Lowest level of a polyomino of 18 squares with free, attractive and repulsive walls

· A · · · ·
B C · · · ·
D E · F G H
I J K L M N
O P Q · · ·
· R · · · ·

In the union of these 18 unit squares, a particle has the energy ∫|∇ψ|² + ∮αψ², so that ∂ψ/∂n + αψ = 0 on the boundary. Here α = 2 along the right of R and the top of FGH; α = −1 along the bottom of Q and the right of HN; and α = 0 (free, or Neumann) on every other wall. Bound the lowest eigenvalue λ, in the continuum, and decide its sign. How does λ respond to a change of one wall?

Bounds are rounded outwards (lower ones down, upper ones up). Gaps come from the printed numbers.

A constant ψ gives λ ≤ (2×4 − 1×3)/18 = 5/18. Along a straight run of squares, the energy per unit probability is at least the lowest level of an interval with the same length and end coefficients.

direction | runs | length | α at the ends | level ≥
along x | A | 1 | 0, 0 | 0
along x | BC, DE | 2 | 0, 0 | 0
along x | FGH | 3 | −1, 0 | −1.0097
along x | IJKLMN | 6 | −1, 0 | −1.0001
along x | OPQ | 3 | 0, 0 | 0
along x | R | 1 | 0, 2 | 1.1596
along y | ACEJPR | 6 | 0, 0 | 0
along y | BDIO | 4 | 0, 0 | 0
along y | FL, GM, HN | 2 | 0, 2 | 0.3997
along y | KQ | 2 | −1, 0 | −1.0665

No square's two runs are cheaper than K's, so slicing gives λ ≥ −2.0666.

From above, try a piecewise bilinear ψ with these corner values:

 ·  0  0  ·  ·  ·  ·
 0  0  0  ·  ·  ·  ·
 0  0  0  0  1  2  6
 0  0  0  1  2  6 16
 0  0  0  1  3  7 20
 0  0  0  1  ·  ·  ·
 ·  0  0  ·  ·  ·  ·

Summed over A to R, ∫|∇ψ|² = (0 + 0 + 0 + 0 + 0 + 12 + 84 + 624 + 0 + 0 + 6 + 16 + 102 + 840 + 0 + 0 + 6 + 0)/6 = 845/3 and ∫ψ² = (0 + 0 + 0 + 0 + 0 + 42 + 312 + 2328 + 0 + 0 + 12 + 118 + 780 + 5820 + 0 + 0 + 12 + 0)/36 = 2356/9. The integral of ψ² is 455 where α = −1 and 20 where α = 2. So λ ≤ −300/589 ≤ −0.5093.

Hersch's method gives each shared edge its own number p, and adds p∫ψ² over that edge to the energy on one side and −p∫ψ² on the other, which changes nothing in total. Each square then separates into intervals with these Robin coefficients at their ends (α at walls), and λ is at least the lowest square's level. The table gives each interval's two coefficients and its ground state, with rounded constants and coordinates measured within the square, and adds up the exact levels, each rounded down.

square | x ends: ground state | y ends: ground state | level ≥
A | (0, 0): 1 | (−0.505, 0): cosh(0.776(1−y)) | −0.6026
B | (0, 0.039): cos(0.196x) | (−0.532, 0): cosh(0.801(1−y)) | 0.0384 − 0.6412 = −0.6028
C | (−0.039, 0): cosh(0.199(1−x)) | (−0.688, 0.505): cosh(0.751(1−y) + 0.82) | −0.0396 − 0.5636 = −0.6032
D | (0, −0.429): cosh(0.706x) | (−0.418, 0.532): sinh(0.323(1−y) + 0.70) | −0.4980 − 0.1045 = −0.6025
E | (0.429, 0): cos(0.612(1−x)) | (−0.94, 0.688): cosh(0.988(1−y) + 0.86) | 0.3741 − 0.9759 = −0.6018
F | (0, −0.905): cosh(1.12x) | (−0.322, 2): sin(0.808(1−y) + 0.38) | −1.2554 + 0.6522 = −0.6032
G | (0.905, −0.99): cosh(1.00x + 1.5) | (−0.46, 2): sin(0.637(1−y) + 0.31) | −1.0078 + 0.4058 = −0.6020
H | (0.99, −1): cosh(1.00x + 2.6) | (−0.463, 2): sin(0.633(1−y) + 0.31) | −1.0032 + 0.4002 = −0.6030
I | (0, −0.685): cosh(0.935x) | (−0.082, 0.418): cos(0.520y + 0.16) | −0.8738 + 0.2708 = −0.6030
J | (0.685, −0.874): cosh(0.915x + 0.97) | (−0.339, 0.94): sin(0.484(1−y) + 0.48) | −0.8378 + 0.2345 = −0.6033
K | (0.874, −0.829): sinh(0.818x + 1.7) | (0.068, 0): cos(0.258(1−y)) | −0.6700 + 0.0664 = −0.6036
L | (0.829, −0.926): cosh(0.944x + 1.4) | (0, 0.322): cos(0.539y) | −0.8920 + 0.2902 = −0.6018
M | (0.926, −0.99): cosh(1.00x + 1.6) | (0, 0.46): cos(0.630y) | −1.0008 + 0.3973 = −0.6035
N | (0.99, −1): cosh(1.00x + 2.6) | (0, 0.463): cos(0.632y) | −1.0032 + 0.3996 = −0.6036
O | (0, −0.561): cosh(0.827x) | (0, 0.082): cos(0.283y) | −0.6834 + 0.0798 = −0.6036
P | (0.561, −1.277): cosh(1.35x + 0.44) | (1.153, 0.339): cos(1.10y − 0.81) | −1.8223 + 1.2201 = −0.6022
Q | (1.277, 0): cos(0.938(1−x)) | (−1, −0.068): cosh(1.22(1−y) − 0.056) | 0.8789 − 1.4819 = −0.6030
R | (0, 2): cos(1.08x) | (0, −1.153): cosh(1.33y) | 1.1596 − 1.7620 = −0.6024

Hence λ ≥ −0.6036, set by K, N and O. Subdividing tightens this. Each row below uses the optimal p on its grid for the lower bound, and Rayleigh–Ritz with piecewise biquadratic functions for the upper one. The best trial state's kinetic energy is 1.24. Graded parts grow as 1:3:5:… from both ends.

parts per side | numbers p | functions | lower | upper | gap/kinetic energy | time
1 | 23 | 99 | −0.6033 | −0.6009 | 0.19% | 20 ms
2 equal | 118 | 341 | −0.60285 | −0.60231 | 0.044% | 30 ms
4 graded | 524 | 1257 | −0.60260 | −0.60245 | 0.012% | 70 ms
8 graded | 2200 | 4817 | −0.602515 | −0.602481 | 0.0027% | 0.2 s
16 graded | 9008 | 18849 | −0.6024933 | −0.6024848 | 0.00069% | 1.2 s

The attraction pulls λ below zero, which the bilinear trial state is the first to prove.

With a single wall changed, the same two methods give these enclosures of λ, for seven of the 16 walls.

wall | α | lower | upper
top of FGH | 2 → 0 | −1.004 | −1.003
bottom of Q | −1 → 0 | −0.6015 | −0.6014
right of R | 2 → 0 | −0.6030 | −0.6029
right of HN | −1 → 0 | −0.1253 | −0.1230
top of K | 0 → ∞ | −0.5978 | −0.5974
left of A | 0 → ∞ | −0.6025 | −0.6024
bottom of O | 0 → ∞ | −0.6024 | −0.6023